Bounds from concavity in the Hubbard model on a chain with four-rings and five sites per cell at n = 2/5

Spin-½ electrons move on an infinite one-dimensional lattice with sites A, B, C, D and E in each cell. Each cell's bonds, with the far end's cell offset in brackets, are of four types:
  α: A–D, B–E(1)
  β: A–E, B–D(1)
  γ: B–E, A–D(1)
  δ: C–D, C–E
Coordination numbers are 3 for A and B, 2 for C, and 4 for D and E.

  H = −Σ_bonds t T_ij + Σ_sites U d_i,

with T_ij = Σ_σ (c†_iσ c_jσ + h.c.), n_i = n_i↑ + n_i↓ and d_i = n_i↑ n_i↓. Here t = 1 and U = 5. There are n = 2/5 electrons per site, or 2 per cell, and e is the ground-state energy per site. What do energy bounds at other values of U prove about w = ⟨∂H/∂U⟩ per site, in any ground state at U = 5?

Bounds on e and w are rounded outwards (lower ones down, upper ones up). Gaps come from the printed numbers.

Here w = 0.4⟨d_i on A and B⟩ + 0.2⟨d_i on C⟩ + 0.4⟨d_i on D and E⟩, averaged over equivalent terms. The ground state at U = 5 is a trial state at any other U, so e(U) ≤ e(5) + (U − 5)w. A lower bound at a larger U therefore limits w from below, and one at a smaller U from above.

Lower bounds come from Anderson's argument. In a symmetry-averaged state equivalent terms have equal means, so one cell of H − μ Σ n_i has the same mean as any cluster operator h with the same total coefficient for each type of term. That mean is at least the lowest level of h over all particle numbers, or the sum of these if several clusters share h. The equivalent sites are A ~ B and D ~ E. The coefficients are optimized on the sites A0 D0 E0 D1 (I) and A0 C0 D0 E0 (II), and then on A0 B0 E0 A1 C1 D1 E1, there with T_ij and S_i·S_j allowed on further pairs (S_i the spin at i), in 1 s a point. Sites are named by position, so B1 is site B of cell 1. Upper bounds are from matrix-product states of bond dimension up to 56. The gap between the two is given relative to the energy that the upper bound gains over uncorrelated sites, filled at random so as to minimize just the on-site terms. These have energy 0.

At U = 5, with sites numbered from 1 as listed, the coefficients on four sites, at μ = −2.51, round to
  h on I = −1.62 T_12 − 1.62 T_13 − 2 T_14 + 8.87 d_1 + 2.2 d_2 + 2.2 d_3 + 2.65 d_4 + 4.4 n_1 + 1.09 n_2 + 1.1 n_3 + 1.35 n_4.
  h on II = −0.38 T_13 − 0.38 T_14 − T_23 − T_24 + 1.13 d_1 + 5 d_2 + 1.48 d_3 + 1.47 d_4 + 0.62 n_1 + 2.51 n_2 + 0.74 n_3 + 0.74 n_4.
With 0, 1, 2, … electrons the lowest levels are about 0.00, −0.639, −0.636, 0.82, 2.96, 6.12, 9.62, 17.65, 31.80 on I; 0.00, −0.291, −0.289, 0.79, 2.12, 4.05, 6.12, 10.43, 18.30 on II. The proved minima give e ≥ [−0.6388 − 0.2911 − 2.51 × 2]/5 ≥ −1.190.

At U = 10, the coefficients on four sites, at μ = −2.11, round to
  h on I = −1.57 T_12 − 1.57 T_13 − 2 T_14 + 17.32 d_1 + 4.29 d_2 + 4.29 d_3 + 5.14 d_4 + 3.63 n_1 + 0.88 n_2 + 0.88 n_3 + 1.12 n_4.
  h on II = −0.43 T_13 − 0.43 T_14 − T_23 − T_24 + 2.68 d_1 + 10 d_2 + 3.14 d_3 + 3.14 d_4 + 0.59 n_1 + 2.11 n_2 + 0.67 n_3 + 0.67 n_4.
The levels are about 0.00, −0.964, −0.964, 0.36, 3.16, 8.11, 13.51, 22.55, 44.06 on I; 0.00, −0.460, −0.462, 0.70, 2.50, 5.82, 9.40, 14.69, 27.04 on II. The proved minima give e ≥ [−0.9641 − 0.4616 − 2.11 × 2]/5 ≥ −1.130.

The table's other lower bounds, including all those on 7 sites, come from separate certificates that are not shown. Unless stated otherwise, what follows uses the better lower bound in each row.
U | lower bound, 4 sites | lower bound, 7 sites | upper bound | gap
0 | −1.327 | −1.112 | – | –
1.25 | −1.280 | −1.068 | – | –
2.5 | −1.243 | −1.035 | −0.984 | 5.2%
3.75 | −1.214 | −1.010 | – | –
5 | −1.190 | −0.992 | −0.940 | 5.5%
7.5 | −1.154 | −0.964 | – | –
10 | −1.130 | −0.946 | −0.895 | 5.7%
15 | −1.098 | −0.923 | – | –
20 | −1.078 | −0.910 | – | –

The chords from U = 5 are:
  to 0: w ≤ (−0.940 + 1.112)/5 ≤ 0.035
  to 1.25: w ≤ (−0.940 + 1.068)/3.75 ≤ 0.035
  to 2.5: w ≤ (−0.940 + 1.035)/2.5 ≤ 0.038
  to 3.75: w ≤ (−0.940 + 1.010)/1.25 ≤ 0.056
  to 7.5: w ≥ (−0.964 + 0.940)/2.5 ≥ −0.010
  to 10: w ≥ (−0.946 + 0.940)/5 ≥ −0.002
  to 15: w ≥ (−0.923 + 0.940)/10 ≥ 0.001
  to 20: w ≥ (−0.910 + 0.940)/15 ≥ 0.002
So 0.002 ≤ w ≤ 0.035, from U = 20 and 1.25. The trial state has 0.013 (uncertified). With four sites the range is −0.010 to 0.078. The short chord to 7.5 is not the best, and over so small a step the gap 0.052 amounts to 0.021 in w.

At U = 2.5 the best chords go to 10 and 0: w ≥ (−0.946 + 0.984)/7.5 ≥ 0.005 and w ≤ (−0.984 + 1.112)/2.5 ≤ 0.052, against 0.023 in the trial state.
At U = 10 the best chords go to 20 and 3.75: w ≥ (−0.910 + 0.895)/10 ≥ −0.002 and w ≤ (−0.895 + 1.010)/6.25 ≤ 0.019, against 0.006 in the trial state.
These two ranges overlap, so they do not prove that w changes at all. Concavity also fills in the table: e(6.25) is at least the average of −0.992 and −0.964, so at least −0.978, and at most −0.940 + 1.25 × (0.035) ≤ −0.896.